Ground-state phase diagram of the 3-state Potts model on the zincblende lattice

The infinite zincblende lattice has sites (0,0,0) of type A and (1,1,1) of type B, repeated with periods (2,2,0), (2,0,2) and (0,2,2), with metric R² = x² + y² + z². Each site has one of 3 colours s, and H = Σ J δ(sᵢ, sⱼ), counting each pair once, with couplings labelled by symmetry class.

class | R² | example | pairs per site
1 | 3 | (0,0,0) to (1,1,1), A–B | 2
2 | 8 | (0,0,0) to (2,2,0), A–A | 3
2′ | 8 | (−1,−1,1) to (1,1,1), B–B | 3

Bound the ground-state energy per site, E₀, for all real J₁, J₂ and J₂′.

With spatial averages P = ⟨δ(sᵢ, sⱼ)⟩, the energy per site is E = 2J₁P₁ + 3J₂P₂ + 3J₂′P₂′. An inequality that holds in every state of a small cluster can be averaged over all the cluster's symmetry images. That makes it a linear constraint on these moments in any configuration, periodic or not. Below, a, b, c, … are the values on a cluster's sites, in order, and brackets give the classes of their pairs.

On the triangle a (0,0,0), b (−1,−1,1), c (1,1,1) [ab, ac in class 1; bc in 2′], weights −1, 1, 1 give ⟨Σ N²⟩ = 3 − 4P₁ + 2P₂′ ≥ 1, or L₁ = 1 − 2P₁ + P₂′ ≥ 0. Here N is the total weight of the sites of one colour, and 3 integers with a given sum have the least Σ N² when as equal as possible.
On the triangle a (0,0,0), b (2,2,0), c (1,1,1) [ac, bc in 1; ab in 2], weights 1, 1, −1 give ⟨Σ N²⟩ = 3 − 4P₁ + 2P₂ ≥ 1, or L₂ = 1 − 2P₁ + P₂ ≥ 0.
On the regular tetrahedron a (1,−1,−1), b (−1,1,−1), c (−1,−1,1), d (1,1,1) [all pairs in class 2′], unit weights give ⟨Σ N²⟩ = 4 + 12P₂′ ≥ 4+1+1, or L₃ = −1 + 6P₂′ ≥ 0.
On the regular tetrahedron a (0,0,0), b (−2,2,0), c (−2,0,2), d (0,2,2) [all pairs in class 2], unit weights give ⟨Σ N²⟩ = 4 + 12P₂ ≥ 4+1+1, or L₄ = −1 + 6P₂ ≥ 0.
On the centred tetrahedron a (1,−1,−1), b (−1,1,−1), c (0,0,0), d (−1,−1,1), e (1,1,1) [ac, bc, cd, ce in 1; ab, ad, ae, bd, be, de in 2′], unit weights give ⟨Σ N²⟩ = 5 + 8P₁ + 12P₂′ ≥ 4+4+1, or L₅ = −1 + 2P₁ + 3P₂′ ≥ 0.
On the centred tetrahedron a (0,0,0), b (2,2,0), c (1,1,1), d (2,0,2), e (0,2,2) [ac, bc, cd, ce in 1; ab, ad, ae, bd, be, de in 2], unit weights give ⟨Σ N²⟩ = 5 + 8P₁ + 12P₂ ≥ 4+4+1, or L₆ = −1 + 2P₁ + 3P₂ ≥ 0.
On the sites of L₅, weights 1, 1, −2, 1, 1 give ⟨Σ N²⟩ = 8 − 16P₁ + 12P₂′ ≥ 1+1, or L₇ = 3 − 8P₁ + 6P₂′ ≥ 0.
On the sites of L₆, weights 1, 1, −2, 1, 1 give ⟨Σ N²⟩ = 8 − 16P₁ + 12P₂ ≥ 1+1, or L₈ = 3 − 8P₁ + 6P₂ ≥ 0.

These, with the obvious P₁ ≥ 0, 1 − P₂ ≥ 0 and 1 − P₂′ ≥ 0, enclose a polytope with 14 vertices. As E is linear, its least value at a vertex bounds E₀ from below.

vertex | k with Lₖ = 0 | P₁ | P₂ | P₂′ | E
I | 1, 2 | 1 | 1 | 1 | 2J₁ + 3J₂ + 3J₂′
II | – | 0 | 1 | 1 | 3J₂ + 3J₂′
III | 1, 2, 7, 8 | 3/4 | 1/2 | 1/2 | (3J₁ + 3J₂ + 3J₂′)/2
IV | 5 | 0 | 1 | 1/3 | 3J₂ + J₂′
V | 6 | 0 | 1/3 | 1 | J₂ + 3J₂′
VI | 3, 4, 7, 8 | 1/2 | 1/6 | 1/6 | (2J₁ + J₂ + J₂′)/2
VII | 3, 4, 5, 6 | 1/4 | 1/6 | 1/6 | (J₁ + J₂ + J₂′)/2
VIII | 5, 6 | 0 | 1/3 | 1/3 | J₂ + J₂′
IX | 1, 7 | 3/4 | 1 | 1/2 | (3J₁ + 6J₂ + 3J₂′)/2
X | 2, 8 | 3/4 | 1/2 | 1 | (3J₁ + 3J₂ + 6J₂′)/2
XI | 3, 7 | 1/2 | 1 | 1/6 | (2J₁ + 6J₂ + J₂′)/2
XII | 4, 8 | 1/2 | 1/6 | 1 | (2J₁ + J₂ + 6J₂′)/2
XIII | 3, 5 | 1/4 | 1 | 1/6 | (J₁ + 6J₂ + J₂′)/2
XIV | 4, 6 | 1/4 | 1/6 | 1 | (J₁ + J₂ + 6J₂′)/2

Periodic structures realize these:
I: colour 1 everywhere.
II: colour 1 on type A and colour 2 on type B.
III: colour 1 where x + y − z ≡ 0, 1 mod 8; otherwise colour 2 (4-site cell).
IV: colour 1 where y ≡ 1 mod 4; colour 2 for 3; otherwise colour 3 (4-site cell).
V: colour 1 where y ≡ 0 mod 4; colour 2 for 2; otherwise colour 3 (4-site cell).
VI: colour 1 where x − z ≡ 0 mod 3; colour 2 for 2; otherwise colour 3 (6-site cell).
VII: colour 1 where 2x + z ≡ 0, 1 mod 6; colour 2 for 4, 5; otherwise colour 3 (6-site cell).
VIII: colour 1 where z ≡ 0 mod 3; colour 2 for 1; otherwise colour 3 (6-site cell).
IX: colour 1 at (1,1,1); otherwise colour 2, with periods (4,0,0), (0,4,0), (0,0,4) (8-site cell).
X: colour 1 at (0,0,0); otherwise colour 2, with periods (4,0,0), (0,4,0), (0,0,4) (8-site cell).
XI: colour 1 at (1,1,1); colour 2 at (3,3,1); otherwise colour 3, with periods (4,0,0), (0,4,0), (0,0,4) (8-site cell).
XII: colour 1 at (0,0,0); colour 2 at (0,2,2); otherwise colour 3, with periods (4,0,0), (0,4,0), (0,0,4) (8-site cell).
XIII: colour 1 at (1,1,1); colour 2 at (3,3,1), (3,1,3); otherwise colour 3, with periods (4,0,0), (0,4,0), (0,0,4) (8-site cell).
XIV: colour 1 at (0,0,0); colour 2 at (2,2,0), (2,0,2); otherwise colour 3, with periods (4,0,0), (0,4,0), (0,0,4) (8-site cell).

As all 14 are realized, the bound is always exact. A realized vertex is a ground state wherever no adjacent vertex (in brackets) is lower, for example:
VIII: J₂ ≥ 0 (IV), J₂′ ≥ 0 (V), J₁ ≥ J₂ + J₂′ (VII).
IX: J₁ + 3J₂′ ≥ 0 (I), J₂ ≤ 0 (III), J₁ + 2J₂′ ≤ 0 (XI).
X: J₁ + 3J₂ ≥ 0 (I), J₂′ ≤ 0 (III), J₁ + 2J₂ ≤ 0 (XII).
XI: J₂ ≤ 0 (VI), J₁ + 2J₂′ ≥ 0 (IX), J₁ ≤ 0 (XIII).
XII: J₂′ ≤ 0 (VI), J₁ + 2J₂ ≥ 0 (X), J₁ ≤ 0 (XIV).
XIII: J₂′ ≥ J₁ (IV), J₂ ≤ 0 (VII), J₁ ≥ 0 (XI).
XIV: J₂ ≥ J₁ (V), J₂′ ≤ 0 (VII), J₁ ≥ 0 (XII).

The last table starts from the box in which each moment has its own range, and admits the Lₖ by cluster size. It counts the region's vertices and those that a structure realizes. The searches whose results were kept took 0.02 s, with candidate clusters and inequalities already listed.

inequalities | vertices | realized | relative volume
none | 8 | 2 | 2.23
up to 3 sites | 8 | 2 | 1.48
up to 4 sites | 8 | 2 | 1.12
up to 5 sites | 14 | 14 | 1.00